Two atoms in a one-dimensional trap with a point barrier

Atoms A and B of masses 1 and 1 move on a continuous line, each in a harmonic trap with ħ = ω = 1, at whose centre sits a fixed point barrier C. Pairs repel by gδ(x − x′), with g(AB) = 0.5, g(AC) = 2 and g(BC) = 1. E is the lowest level of odd parity.

Bounds are rounded outwards (lower ones down, upper ones up). Gaps come from the printed numbers.

In mass-scaled coordinates this is a plane oscillator, where a pair of reduced mass μ makes a δ line of strength γ = g√μ: 0.5√(1/2) = 0.35355 for AB, 2√1 = 2.0000 for AC and 1√1 = 1.0000 for BC. Each ordering fills a wedge of angle φ, with cos²φ = (1/2) × 1/1² = 1/2 (45.00°) for BAC, cos²φ = (1/2) × 1/1² = 1/2 (45.00°) for ABC and φ = 90° for ACB. Free levels are 2, 2, 4, 4, 4, 4, 6, 6, …, and hard cores on all three pairs give 1 + 180°/90.00° in ACB, so 2 ≤ E ≤ 3.

In the free states with (1, 0) and (0, 1) quanta along and across AB, √π V = 0.35355 × [[1, 0], [0, 0]] + 2.0000 × [[1/2, 1/2], [1/2, 1/2]] + 1.0000 × [[1/2, −1/2], [−1/2, 1/2]] ≈ [[1.854, 0.500], [0.500, 1.500]], with eigenvalues 1.147 and 2.207, so first order estimates 2 + 1.147/√π = 2.647.

Weinstein weakens each line by letting it act on only n Hermite modes. With G their free resolvent, each negative eigenvalue of 1/γ + G(ε) is a level lifted above ε. Take ε = 2.45 and the mode x exp(−x²/2), which leaves 0.95 for the motion across. On one line G = Γ(−0.225)/2Γ(0.275) = −0.80899. Between lines whose directions differ by θ, √π G = Σⱼ C(2j, j) 4⁻ʲ cos²ʲ⁻¹θ (cos²θ − 2j sin²θ)/(2j + 2 − ε):
AB and AC, θ = 45.00°: √(1/2) × [−1/0.45 − (1/4)/1.55 − (9/32)/3.55 − (25/128)/5.55 − (245/2048)/7.55 + …], so the whole series gives G = −1.00827
AB and BC, θ = 45.00°: √(1/2) × [−1/0.45 − (1/4)/1.55 − (9/32)/3.55 − (25/128)/5.55 − (245/2048)/7.55 + …], so G = −1.00827
AC and BC, θ = 180° − 90.00°: G = 0 at a right angle.
On AB, AC and BC, 1/γ + G = [[2.82843 − 0.80899, −1.00827, −1.00827], [−1.00827, 0.50000 − 0.80899, 0], [−1.00827, 0, 1.00000 − 0.80899]], with eigenvalues −0.847, −0.00032 and 2.75. Of two free levels under 2.45, none can stay, so E ≥ 2.45. At 2.5, [[2.152, −0.922, −0.922], [−0.922, −0.176, 0], [−0.922, 0, 0.324]] lifts one of two, too few.

Rayleigh–Ritz with polynomials in each wedge's polar coordinates gives upper bounds. Gaps are relative to the shift from 2, about 0.451.
n | trial functions | lower | upper | gap | time
1 | 6 | 2.450 | 2.506 | 12% | 0.097 s
2 | 18 | 2.4505 | 2.4523 | 0.40% | 0.11 s
4 | 60 | 2.4505477 | 2.4505575 | 0.0022% | 0.14 s
8 | 126 | 2.4505538 | 2.4505551 | 0.00029% | 0.21 s
16 | 270 | 2.45055479 | 2.45055498 | 4.2×10⁻⁵% | 0.41 s
So 2.45055479 ≤ E ≤ 2.45055498. Eight modes give 2.392 without AB (whose trial ⟨V⟩ is 0.023), 2.066 without AC (whose trial ⟨V⟩ is 0.044) and 2.072 without BC (whose trial ⟨V⟩ is 0.225).

The same methods enclose the other low levels of this symmetry.
level | free | bounds (lower at n = 8) | all cores hard
second | 2 | [2.752972, 2.752989] | 1 + 180°/45.00° ≈ 5.000 in BAC
third | 4 | [4.297600, 4.297602] | 1 + 180°/45.00° ≈ 5.000 in ABC
fourth | 4 | [4.423483, 4.423485] | 3 + 180°/90.00° ≈ 5.000 in ACB
fifth | 4 | [4.505634, 4.505641] | 1 + 360°/90.00° ≈ 5.000 in ACB
sixth | 4 | [4.693415, 4.693463] | 3 + 180°/45.00° ≈ 7.000 in BAC

Scaling all couplings:
g(AB), g(AC), g(BC) | lower at n = 16 | upper
0.05, 0.2, 0.1 | 2.0623834 | 2.0623835
0.25, 1, 0.5 | 2.2696646 | 2.2696648
1, 4, 2 | 2.6510450 | 2.6510454
5, 20, 10 | 2.9178991 | 2.9178995